Two qubits with Heisenberg exchange, and one mode with transverse coupling

With Pauli matrices X, Y, Z and an untruncated oscillator a, in units of a's quantum,
H = 1.5(Z₁ + Z₂) + X₁X₂ + Y₁Y₂ + Z₁Z₂ + a†a + 0.8X₂(a + a†).
Bound the ground energy E from below, by sums of squares and by constraints on the ground state's moments.

Bounds are rounded outwards (lower ones down, upper ones up). Gaps and percentages come from the printed numbers.

H is real and commutes with Z₁Z₂(−1)^(a†a). A Ritz state with up to 8 quanta gives E ≤ −3.23857064, which is S ≈ 0.239 below the uncoupled level at −3.000. Dropping the square A†A with A = 0.8X₂ + a leaves −0.64 + 1.5(Z₁ + Z₂) + X₁X₂ + Y₁Y₂ + Z₁Z₂, so E ≥ −3.6400, a gap of 1.7 S.

Any other squares A†A may be dropped too, if what remains acts on the qubits alone. Letting A combine a, a† and qubit operators of the same symmetry gives −3.2627, closing 94% of that gap. Further terms in A, the best pair first, with the runners-up in brackets:
Z₁a and Z₁a†: −3.2400, 99.6% closed (in their place, the pair with Z₁Z₂a would reach about −3.2420 and that with Y₁Y₂a −3.2435).
X₁X₂a and X₁X₂a†: −3.238582, 99.997% closed (in their place, the pair with iY₁X₂a would reach about −3.238582 and that with Z₂a −3.239722).

Pruned and rounded, such a certificate is H = R + Σ Qᵢⱼvᵢ†vⱼ, with Q positive semidefinite and given by its lower triangle:
v = (X₁, iY₁, X₂, iY₂, Z₁X₂, iZ₁Y₂, a, a†, Z₁a, Z₁a†),
Q = [0.488; −0.278, 0.488; 0.208, −0.375, 0.456; 0.091, 0.292, −0.299, 0.445; −0.375, 0.208, −0.131, −0.163, 0.456; 0.292, 0.091, −0.163, 0.388, −0.299, 0.445; 0.062, −0.098, 0.334, −0.145, −0.043, −0.135, 0.434; −0.062, −0.098, 0.066, −0.145, 0.043, −0.135, 0, 0.066; −0.098, 0.062, −0.043, −0.135, 0.334, −0.145, −0.062, 0, 0.434; −0.098, −0.062, 0.043, −0.135, 0.066, −0.145, 0, 0.062, 0, 0.066].
Expanding reproduces H's terms with oscillators, here up to adjoints:
X₂a: 0.334 + 0.066 + 0.334 + 0.066 = 0.8
a†a: 0.434 + 0.066 + 0.434 + 0.066 = 1
X₁a: 0.062 − 0.062 + 0.062 − 0.062 = 0
iY₁a: 0.098 − 0.098 + 0.098 − 0.098 = 0
iY₂a: 0.145 − 0.145 + 0.145 − 0.145 = 0
Z₁X₂a: −0.043 + 0.043 − 0.043 + 0.043 = 0
iZ₁Y₂a: 0.135 − 0.135 + 0.135 − 0.135 = 0
Z₁a†a: −2·0.062 + 2·0.062 = 0
What remains is R = −2.91 + 0.306Z₁ + 0.304Z₂ + 0.168(X₁X₂ − Y₁Y₂) + 0.348Z₁Z₂, whose lowest eigenvalue gives E ≥ −3.26. This short version closes 95% of the first gap.

Allowing every A that is linear in the oscillator is the same as minimizing ⟨H⟩ over moments of degree 2 with all ⟨A†A⟩ ≥ 0, and gives −3.2385717. An eigenstate also has ⟨[H, O]⟩ = 0.
A ground state has ⟨O†[H, O]⟩ ≥ 0 as well, since O cannot lower its energy. One case limits the fourth moment:
O = a²: ⟨1.6X₂a†²a + 2a†²a²⟩ ≤ 0.

In the table O runs over the products whose commutator fits the degree, and ⟨Oᵢ†[H, Oⱼ]⟩ is a positive matrix.
constraints | moments | lower bound | gap/S | time
degree 2: squares | 27 | −3.2385717 | 4.4e-6 | 20 ms
and [H, O] | 27 | −3.23857089 | 1.0e-6 | 20 ms
and O†[H, O] | 27 | −3.23857075 | 4.6e-7 | 70 ms
degree 4: squares alone | 65 | −3.2385717 | 4.4e-6 | 30 ms
and O†[H, O] for O = a² | 65 | −3.23857083 | 7.9e-7 | 40 ms
and [H, O] | 65 | −3.23857073 | 3.8e-7 | 40 ms
and O†[H, O] | 65 | −3.23857067* | 1.3e-7 | 0.1 s
*Proved, but the solver was too inaccurate to tell whether these constraints give more.
Squares of degree 4 alone gain nothing, as their quartic terms cannot cancel. The solver's residuals are bounded with the ground state's ‖aᵏψ‖ ≤ 0.8ᵏ, which follows from taking those powers for O. Maximizing ⟨H⟩ under the last row's constraints gives E ≤ −3.2385706 with no trial state.

With ⟨H⟩ held below the Ritz bound, the sixth row encloses these moments of the equal mixture of ground states:
moment | first row's optimum (uncertified) | proved
⟨Z₁⟩ | −0.171 | [−0.1706, −0.1705]
⟨Z₂⟩ | −0.025 | [−0.0247, −0.0246]
⟨X₁X₂⟩ | −0.935 | [−0.9347, −0.9346]
⟨Y₁Y₂⟩ | −0.837 | [−0.8374, −0.8373]
⟨Z₁Z₂⟩ | −0.782 | [−0.7820, −0.7819]
⟨X₂a⟩ | −0.356 | [−0.3565, −0.3564]
⟨a²⟩ | 0.285 | [0.2851, 0.2852]
⟨a†a⟩ | 0.178 | [0.1783, 0.1784]